Casimir bounds for Fe₁₂ as a pair of 6-rings joined by one bond

All 12 sites are Fe³⁺ (s = 5/2). H = Σ J Sᵢ·Sⱼ over 13 bonds (model values, cm⁻¹):
J = 10 on 1–2, 1–6, 1–7, 2–3, 3–4, 4–5, 5–6, 7–8, 7–12, 8–9, 9–10, 10–11, 11–12
Bound E₀, the lowest of its 2.2×10⁹ energies, by splitting H into solvable pieces.

Bounds are rounded outwards (lower ones down, upper ones up). Gaps, the slack and its shares come from the printed numbers.

If H is a sum of pieces, E₀ is at least the sum of their lowest eigenvalues. S(A) sums the spins on the sites A, so S(A)² = Σ s(s+1) + 2Σ Sᵢ·Sⱼ. Two such spins of sizes a and b, coupled to c (written a ⊗ b → c), have S(A)·S(B) = [c(c+1) − a(a+1) − b(b+1)]/2. Images are under the 8 symmetries generated by (8 12)(9 11), (2 6)(3 5) and (1 7)(2 8)(3 9)(4 10)(5 11)(6 12).

Minimizing each bond, E₀ ≥ −13×10×(5/2)×(5/2 + 1) = −1137.5. That would need S₁·S(2,6,7) = −3×8.75 = −26.25, below its minimum −21.25.

A star is a site with some of its neighbours. A linear program shares the couplings among stars:
  5 S₁·S(2,6,7) ≥ −5×(5/2)×(15/2 + 1) = −106.25; likewise S₇·S(1,8,12)
  5 S₁·S(2,6) ≥ −5×(5/2)×(5 + 1) = −75; likewise S₇·S(8,12)
  10 S₃·S(2,4) ≥ −10×(5/2)×(5 + 1) = −150; likewise S₅·S(4,6), S₉·S(8,10) and S₁₁·S(10,12)
Pairs in several pieces get their full J: 2×5 = 10 on 1–2, 1–7 (and pairs equivalent by symmetry). So E₀ ≥ −2×106.25 − 2×75 − 4×150 = −962.5.

Any state's mean energy bounds E₀ from above. A collinear state with 2, 4, 6, 7, 9, 11 down satisfies every bond and gives −13×62.5 = −812.5. In a coupled state Sᵢ acts as gᵢS(A) (projection theorem), with g = 1 at first. Joining A to B adds the energy K times the product S(A)·S(B), where K = Σ J gᵢgⱼ over the bonds between them:
  Align S(2,4) to 5: g = 1/2.
  Align S(10,12) to 5: g = 1/2.
  S(10,12) with S₁₁, 5 ⊗ 5/2 → 5/2: product (8.75 − 30 − 8.75)/2 = −15, K = 2×10×(1/2) = 10, energy −150; g scales by (30 − 15)/8.75 = 12/7 and −5/7.
  S₈ with S(10,11,12), 5/2 ⊗ 5/2 → 5: product (30 − 8.75 − 8.75)/2 = 6.25, K = 0, energy 0; g scales by 1/2 and 1/2.
  S(8,10,11,12) with S₉, 5 ⊗ 5/2 → 5/2: product (8.75 − 30 − 8.75)/2 = −15, K = 10×(1/2) + 10×(3/7) = 65/7, energy −975/7; g scales by (30 − 15)/8.75 = 12/7 and −5/7.
  S(2,4) with S₃, 5 ⊗ 5/2 → 5/2: product (8.75 − 30 − 8.75)/2 = −15, K = 2×10×(1/2) = 10, energy −150; g scales by (30 − 15)/8.75 = 12/7 and −5/7.
  S₁ with S(8…12), 5/2 ⊗ 5/2 → 5: product (30 − 8.75 − 8.75)/2 = 6.25, K = 0, energy 0; g scales by 1/2 and 1/2.
  S(1,8…12) with S₇, 5 ⊗ 5/2 → 5/2: product (8.75 − 30 − 8.75)/2 = −15, K = 10×(1/2) + 10×(3/7) + 10×(18/49) = 635/49, energy −9525/49; g scales by (30 − 15)/8.75 = 12/7 and −5/7.
  S(2,3,4) with S₆, 5/2 ⊗ 5/2 → 5: product (30 − 8.75 − 8.75)/2 = 6.25, K = 0, energy 0; g scales by 1/2 and 1/2.
  S(1,7…12) with S(2,3,4,6), 5/2 ⊗ 5 → 5/2: product (8.75 − 8.75 − 30)/2 = −15, K = 10×(3/7)×(6/7) + 10×(1/2)×(6/7) = 390/49, energy −5850/49; g scales by (8.75 − 15)/8.75 = −5/7 and 12/7.
  S(1,2,3,4,6…12) with S₅, 5/2 ⊗ 5/2 → 0: product (0 − 8.75 − 8.75)/2 = −8.75, K = 10×(36/49) + 10×(6/7) = 780/49, energy −975/7.
So E₀ ≤ −2×150 − 2×975/7 − 9525/49 − 5850/49 = −43725/49, with S = 0.

method | certified E₀ | relative gap to −927.82
13 bonds | ≥ −1137.50 | 23%
+ 18 stars | ≥ −962.50 | 3.7%
+ mixtures of S(A)², S(B)², S(A)·S(B) on pairs, ≤ 6 connected sites, stars or bicliques (0.1 s) | ≥ −962.50 | 3.7%
SDP, ⟨O†O⟩ ≥ 0 for O linear in the spins (19 moments, <0.1 s) | ≥ −1137.51 | 23%
SDP, O quadratic (441 moments, 0.5 s) | ≥ −930.12 | 0.25%
collinear | ≤ −812.50 | 12%
coupled | ≤ −892.34 | 3.8%
matrix-product state (80 multiplets kept, S = 0, 1 s) | ≤ −927.82 | 0

Uncertified ⟨Sᵢ·Sⱼ⟩, averaged over images, in the matrix-product state (coupled state in brackets): −6.98 (−5.97) on 1–2, −6.43 (−7.50) on 1–7, −7.33 (−7.50) on 2–3, −7.28 (−6.96) on 3–4. The last split's slack, −927.82 + 962.5 = 34.68, divides among its pieces by how far their means in that state (from unrounded correlations) exceed their minima:
piece | mean | minimum | share with images
10 S₃·S(2,4) | −146.07 | −150 | 45%
5 S₁·S(2,6) | −69.8 | −75 | 30%
5 S₁·S(2,6,7) | −102.0 | −106.25 | 25%